BC₂¹⁶⁺ as an unsymmetric line: a lower bound from the local energy, built term by term

An electron moves around these fixed nuclei, with positions (x, y, z) in bohr:
  1: charge 5 at (0, 0, 0.037)
  2: charge 6 at (0, 0, 0.277)
  3: charge 6 at (0, 0, −0.299)
E is the ground-state energy. In atomic units, without the constant repulsion between the nuclei, H = −∇²/2 + V, where V is the sum over the nuclei of −(charge)/(distance from the nucleus). Write Δ for ∇².
A variational calculation with many Gaussians gives E ≈ −54.387 (computed). The task is to prove a lower bound without a basis set.

Terms that are alike share a coefficient, and are written as sums:
  Σ is over all the nuclei
  Σ_A is over nucleus 1
  Σ_B is over nucleus 2
  Σ_C is over nucleus 3
  Σ_K is over the pair (1, 2), 0.24 apart
  Σ_L is over the pair (1, 3), 0.34 apart
  Σ_M is over the pair (2, 3), 0.58 apart
Inside a sum, a is the electron's distance from the first nucleus and b from the second. So |∇a| = 1 and Δa = 2/a, and c = ∇a·∇b is the cosine of the angle between the directions to the two nuclei. Also r² = x² + y² + z².

The local energy of φ = exp(−S) is
  W = Hφ/φ = V + ΔS/2 − |∇S|²/2.
For any state ψ, integration by parts gives ⟨ψ|H − W|ψ⟩ = ∫|∇ψ − ψ∇φ/φ|²/2 ≥ 0, so E ≥ inf W (Barta's inequality). Here S must be finite inside the region. It may have cusps, but no kink across a surface, which would add a delta function to W. W is concave in the coefficients of S, so optimizing them is a convex problem with one constraint for each configuration, and only a few constraints are active. Adding a multiple of f to S changes W at the rate Δf/2 − ∇S·∇f. It can raise the best bound by at most its coefficient times the sum of these rates, weighted by the active constraints' Lagrange multipliers. Limits are for ε → 0⁺. Where W diverges, the constraint is that its leading coefficient is not negative, and the rates are those of that coefficient. The rates use the printed coefficients. Multipliers and optimized values are only computed. The multipliers add up to 1, apart from those where W diverges, and negligible ones are left out. “Proved” means that W ≥ the bound was verified for all configurations by interval arithmetic on boxes, with 1/r as a coordinate far away, and with each pole bounded through its coefficient. Proved bounds are rounded down, and the gaps and their percentages come from the bounds and E as printed.

Start with S = α Σ_A(a) + β Σ_B(a) + γ Σ_C(a), a product of orbitals on all the nuclei. W's poles at the nuclei must not be negative, so α ≥ 5, β ≥ 6 and γ ≥ 6. But far away all the ∇a are parallel, so |∇S|² tends to at least 289, and the best bound is only −289/2. S needs each cusp only near its own nucleus.

Each new term comes from a scan of simple ones, with additive constants sized from the variational calculation. Every candidate in turn is added, with all the coefficients roughly optimized, and one is picked by how close its bound comes to the computed E, with a penalty for a long formula. The other candidates shown are sampled afterwards, favouring those that gain, but leaving out any that beat it or nearly tie. Pairs of the candidates shown are tried too, though some may be skipped. A pair is kept only if it looks clearly better than those tried that include the term picked and have no tiny coefficient. The search also tries dropping a term that it added earlier, or changing any additive constant in it. These tries are reported only when they are adopted.

Round 1. About 290 candidates are tried for a term δf, including these:
  f = Σ_M(b/(0.5 + a)), Δf = Σ_M(2/(b(0.5 + a)) − 2b/(a(0.5 + a)²) − 2c/(0.5 + a)² + 2b/(0.5 + a)³).
  f = Σ_M((a − b)⁴), Δf = Σ_M(8(a − b)³/a − 8(a − b)³/b + 24(1 − c)(a − b)²).
  f = ln(Σ(a)), for which, with m for the sum, ∇m = Σ((1)∇a), Δm = Σ(2/a) and Δf = Δm/m − |∇m|²/m².
  f = Σ_M(ln(a + b)), Δf = Σ_M(2/(a(a + b)) + 2/(b(a + b)) − 2(1 + c)/(a + b)²).
  f = Σ_B(√(0.1 + a²)), Δf = Σ_B(3/√(0.1 + a²) − a²/((0.1 + a²)√(0.1 + a²))).
  f = ln(1.5 Σ_A(exp(−5a)) + Σ_B(exp(−5a)) + Σ_C(exp(−5a))).
  f = Σ_L(ln(a² + b²)), Δf = Σ_L(12/(a² + b²) − 4a²/(a² + b²)² − 4b²/(a² + b²)² − 8abc/(a² + b²)²).
With all the coefficients optimized again:
  f | best δ | bound
  Σ_M(b/(0.5 + a)) | −6.2 | −92.6
  Σ_M((a − b)⁴) | −6.5 | −66.5
  ln(Σ(a)) | 9.3 | −115.8
  Σ_M(ln(a + b)) | no gain (meaning under about 1% of what is left to gain)
  Σ_B(√(0.1 + a²)) | no gain
  ln(1.5 Σ_A(exp(−5a)) + Σ_B(exp(−5a)) + Σ_C(exp(−5a))) | −1.5 | −55.8
  Σ_L(ln(a² + b²)) | no gain
Keep ln(1.5 Σ_A(exp(−5a)) + Σ_B(exp(−5a)) + Σ_C(exp(−5a))), so that S = α Σ_A(a) + β Σ_B(a) + γ Σ_C(a) + δ ln(1.5 Σ_A(exp(−5a)) + Σ_B(exp(−5a)) + Σ_C(exp(−5a))).
With δ = −1.47, γ = 0.7, β = 1.6 and α = −0.4, E ≥ −55.84 is proved, which leaves a gap of 1.5 to the computed E.
At the optimum, the active constraints are:
  (1) (0.137, 0, 0.251), 0.14 from nucleus 2: multiplier 0.75
  (2) (0.05, 0, −0.02), 0.076 from nucleus 1: multiplier 0.22
  (3) (0, 0, −0.37), 0.071 from nucleus 3: multiplier 0.03

Round 2. About 240 candidates are tried for a term ηf, including these:
  f = ln(Σ_A(exp(−8a)) + Σ_B(exp(−8a)) + 30 Σ_C(exp(−8a))).
  f = Σ_B(√(0.03 + a²)), Δf = Σ_B(3/√(0.03 + a²) − a²/((0.03 + a²)√(0.03 + a²))).
  f = ln(0.7 Σ_A(exp(−6a)) + Σ_B(exp(−6a)) + Σ_C(exp(−6a))).
  f = Σ_K((a − b)⁴), Δf = Σ_K(8(a − b)³/a − 8(a − b)³/b + 24(1 − c)(a − b)²).
  f = Σ_K(b/(0.5 + a)), Δf = Σ_K(2/(b(0.5 + a)) − 2b/(a(0.5 + a)²) − 2c/(0.5 + a)² + 2b/(0.5 + a)³).
With all the coefficients optimized again:
  f | rates at (1), (2), (3) | weighted sum | best η | bound
  ln(Σ_A(exp(−8a)) + Σ_B(exp(−8a)) + 30 Σ_C(exp(−8a))) | 21, −40, −38 | 5.8 | 0.097 | −55.52
  Σ_B(√(0.03 + a²)) | 1.8, −0.99, −7.4 | 0.91 | 0.73 | −55.22
  ln(0.7 Σ_A(exp(−6a)) + Σ_B(exp(−6a)) + Σ_C(exp(−6a))) | 5.7, −21, −21 | −0.98 | −0.17 | −55.69
  Σ_K((a − b)⁴) | 0.083, −0.32, −0.050 | −0.0097 | no gain
  Σ_K(b/(0.5 + a)) | 1.1, −10, −3.5 | −1.5 | −0.18 | −55.63
Keep Σ_B(√(0.03 + a²)), so that S = α Σ_A(a) + β Σ_B(a) + γ Σ_C(a) + δ ln(1.5 Σ_A(exp(−5a)) + Σ_B(exp(−5a)) + Σ_C(exp(−5a))) + η Σ_B(√(0.03 + a²)).
With η = 0.7, δ = −1.502, γ = 0.86, β = 1.022 and α = −0.626, E ≥ −55.23 is proved, which leaves a gap of 0.84.
At the optimum, the active constraints are:
  (1) (0.16, 0, 0.21), 0.17 from nucleus 2: multiplier 0.625
  (2) (0.085, 0, 0.003), 0.092 from nucleus 1: multiplier 0.3
  (3) (0, 0, −0.45), 0.15 from nucleus 3: multiplier 0.07
  (4) (0, 0, 0), 0.037 from nucleus 1: multiplier 0.005
  (5) (ε, 0, 0.277), on nucleus 2: εW → β − 3.32δ − 6 (to three digits), multiplier 0.79

Round 3. About 230 candidates are tried for a term ζf, including these:
  f = Σ_L(1/(0.1 + ab)), Δf = Σ_L(−2a/(b(0.1 + ab)²) − 2b/(a(0.1 + ab)²) − 2c/(0.1 + ab)² + 2a²/(0.1 + ab)³ + 2b²/(0.1 + ab)³ + 4abc/(0.1 + ab)³).
  f = Σ_K((a − b)²), Δf = Σ_K(12 − 4a/b − 4b/a − 4c).
  f = ln(Σ(1/(1 + a)²)), for which, with m for the sum, ∇m = Σ((−2/(1 + a)³)∇a), Δm = Σ(6/(1 + a)⁴ − 4/(a(1 + a)³)) and Δf = Δm/m − |∇m|²/m².
  f = ln(Σ_A(exp(−5a)) + Σ_B(exp(−5a)) + 5 Σ_C(exp(−5a))).
  f = ln(Σ(1/(0.3 + a)²)), for which, with m for the sum, ∇m = Σ((−2/(0.3 + a)³)∇a), Δm = Σ(6/(0.3 + a)⁴ − 4/(a(0.3 + a)³)) and Δf = Δm/m − |∇m|²/m².
With all the coefficients optimized again:
  f | rates at (1), (2), (3), (4), (5) | weighted sum | best ζ | bound
  Σ_L(1/(0.1 + ab)) | 58, −60, 130, −410, 0 | 25 | 0.012 | −55.06
  Σ_K((a − b)²) | 1.1, −1.4, −0.33, −11, −0.48 | −0.19 | no gain
  ln(Σ(1/(1 + a)²)) | 2.7, −3.6, 8.0, −19, −0.97 | 0.31 | 0.66 | −55.09
  ln(Σ_A(exp(−5a)) + Σ_B(exp(−5a)) + 5 Σ_C(exp(−5a))) | 11, −10, 15, −50, −3.2 | 2.1 | 0.21 | −54.94
  ln(Σ(1/(0.3 + a)²)) | 9.5, −6.5, 18, −68, −4.7 | 1.2 | 0.089 | −55.17
Keep ln(Σ_A(exp(−5a)) + Σ_B(exp(−5a)) + 5 Σ_C(exp(−5a))), so that S = α Σ_A(a) + β Σ_B(a) + γ Σ_C(a) + δ ln(1.5 Σ_A(exp(−5a)) + Σ_B(exp(−5a)) + Σ_C(exp(−5a))) + η Σ_B(√(0.03 + a²)) + ζ ln(Σ_A(exp(−5a)) + Σ_B(exp(−5a)) + 5 Σ_C(exp(−5a))).
With ζ = 0.2, η = 0.75, δ = −1.7, γ = 1.23, β = 1 and α = −0.96, E ≥ −54.96 is proved, which leaves a gap of 0.57.
At the optimum, the active constraints are:
  (1) (0.139, 0, 0.226), 0.15 from nucleus 2: multiplier 0.49
  (2) (0.167, 0, −0.058), 0.19 from nucleus 1: multiplier 0.45
  (3) (0, 0, −0.47), 0.17 from nucleus 3: multiplier 0.04
  (4) (0, 0, 0.25), 0.027 from nucleus 2: multiplier 0.02
  (5) (ε, 0, 0.037), on nucleus 1: εW → α − 3.77δ − 2.24ζ − 5 (to three digits), multiplier 1.3

Round 4. About 210 candidates are tried for a term κf, including these:
  f = ln(Σ(1/(0.1 + a)⁴)), for which, with m for the sum, ∇m = Σ((−4/(0.1 + a)⁵)∇a), Δm = Σ(20/(0.1 + a)⁶ − 8/(a(0.1 + a)⁵)) and Δf = Δm/m − |∇m|²/m².
  f = ln(Σ_A(exp(−12a)) + 1.5 Σ_B(exp(−12a)) + Σ_C(exp(−12a))).
  f = ln(Σ_A(exp(−12a)) + 0.2 Σ_B(exp(−12a)) + Σ_C(exp(−12a))).
One more from the sample is left out, because its weighted sum of rates is unreliable.
With all the coefficients optimized again:
  f | rates at (1), (2), (3), (4), (5) | weighted sum | best κ | bound
  ln(Σ(1/(0.1 + a)⁴)) | 47, 55, 81, −920, −40 | −19 | −0.0015 | −54.92
  ln(Σ_A(exp(−12a)) + 1.5 Σ_B(exp(−12a)) + Σ_C(exp(−12a))) | 9.1, 35, 45, −370, −11 | 0.31 | no gain
  ln(Σ_A(exp(−12a)) + 0.2 Σ_B(exp(−12a)) + Σ_C(exp(−12a))) | 29, 31, 45, −230, −12 | 9.8 | 0.023 | −54.80
Keep ln(Σ_A(exp(−12a)) + 0.2 Σ_B(exp(−12a)) + Σ_C(exp(−12a))), so that S = α Σ_A(a) + β Σ_B(a) + γ Σ_C(a) + δ ln(1.5 Σ_A(exp(−5a)) + Σ_B(exp(−5a)) + Σ_C(exp(−5a))) + η Σ_B(√(0.03 + a²)) + ζ ln(Σ_A(exp(−5a)) + Σ_B(exp(−5a)) + 5 Σ_C(exp(−5a))) + κ ln(Σ_A(exp(−12a)) + 0.2 Σ_B(exp(−12a)) + Σ_C(exp(−12a))).
With κ = 0.024, ζ = 0.28, η = 0.65, δ = −1.85, γ = 1.35, β = 0.995 and α = −1.072, E ≥ −54.82 is proved, which leaves a gap of 0.43.
At the optimum, the active constraints are:
  (1) (0.17, 0, −0.03), 0.18 from nucleus 1: multiplier 0.52
  (2) (0.13, 0, 0.14), 0.17 from nucleus 1: multiplier 0.31
  (3) (0.12, 0, 0.31), 0.12 from nucleus 2: multiplier 0.09
  (4) (0.2, 0, −0.23), 0.21 from nucleus 3: multiplier 0.05
  (5) (0, 0, 0.31), 0.033 from nucleus 2: multiplier 0.03
  (6) (ε, 0, 0.037), on nucleus 1: εW → α − 3.77δ − 2.24ζ − 11.7κ − 5 (to three digits), multiplier 1.2

Round 5. About 210 candidates are tried for a term νf, including these:
  f = z/(0.03 + r²)², Δf = 24r²z/(0.03 + r²)⁴ − 20z/(0.03 + r²)³.
  f = ln(Σ(1/(0.1 + a)⁴)).
  f = Σ_L(ab/(0.5 + a + b)), Δf = Σ_L(2a/(b(0.5 + a + b)) + 2b/(a(0.5 + a + b)) + 2c/(0.5 + a + b) − 2a(2 + c)/(0.5 + a + b)² − 2b(2 + c)/(0.5 + a + b)² + 4ab(1 + c)/(0.5 + a + b)³).
  f = ln(Σ(1/(1 + a)⁴)), for which, with m for the sum, ∇m = Σ((−4/(1 + a)⁵)∇a), Δm = Σ(20/(1 + a)⁶ − 8/(a(1 + a)⁵)) and Δf = Δm/m − |∇m|²/m².
  f = Σ_C(1/(0.03 + a²)), Δf = Σ_C(8a²/(0.03 + a²)³ − 6/(0.03 + a²)²).
  f = Σ_M(ab/(a + b)), Δf = Σ_M(2a/(b(a + b)) + 2b/(a(a + b)) + 2c/(a + b) − 2a(2 + c)/(a + b)² − 2b(2 + c)/(a + b)² + 4ab(1 + c)/(a + b)³).
With all the coefficients optimized again:
  f | rates at (1), (2), (3), (4), (5), (6) | weighted sum | best ν | bound
  z/(0.03 + r²)² | 520, −89, 710, −680, 1000, 0 | 300 | 0.000042 | −54.79
  ln(Σ(1/(0.1 + a)⁴)) | 54, 56, 44, 48, −520, −40 | −12 | −0.0016 | −54.78
  Σ_L(ab/(0.5 + a + b)) | −0.43, 0.29, −1.7, −0.81, −2.6, 0.40 | 0.075 | no gain
  ln(Σ(1/(1 + a)⁴)) | 6.1, 1.0, 6.7, 8.9, −43, −2.3 | 0.48 | 0.34 | −54.71
  Σ_C(1/(0.03 + a²)) | 65, 47, 47, 300, 72, 0 | 70 | 0.0022 | −54.68
  Σ_M(ab/(a + b)) | −1.2, −0.43, −0.69, −1.4, 18, 0 | −0.35 | −1.2 | −54.62
Keep Σ_M(ab/(a + b)), so that S = α Σ_A(a) + β Σ_B(a) + γ Σ_C(a) + δ ln(1.5 Σ_A(exp(−5a)) + Σ_B(exp(−5a)) + Σ_C(exp(−5a))) + η Σ_B(√(0.03 + a²)) + ζ ln(Σ_A(exp(−5a)) + Σ_B(exp(−5a)) + 5 Σ_C(exp(−5a))) + κ ln(Σ_A(exp(−12a)) + 0.2 Σ_B(exp(−12a)) + Σ_C(exp(−12a))) + ν Σ_M(ab/(a + b)).
With ν = −1.1, κ = 0.04, ζ = 0.16, η = 0.23, δ = −1.89, γ = 1.272, β = 1.72 and α = −1.305, E ≥ −54.63 is proved, which leaves a gap of 0.24.

In all, S = −1.305 Σ_A(a) + 1.72 Σ_B(a) + 1.272 Σ_C(a) − 1.89 ln(1.5 Σ_A(exp(−5a)) + Σ_B(exp(−5a)) + Σ_C(exp(−5a))) + 0.23 Σ_B(√(0.03 + a²)) + 0.16 ln(Σ_A(exp(−5a)) + Σ_B(exp(−5a)) + 5 Σ_C(exp(−5a))) + 0.04 ln(Σ_A(exp(−12a)) + 0.2 Σ_B(exp(−12a)) + Σ_C(exp(−12a))) − 1.1 Σ_M(ab/(a + b))
gives E ≥ −54.63. The gap is 0.45% of the binding energy, −E.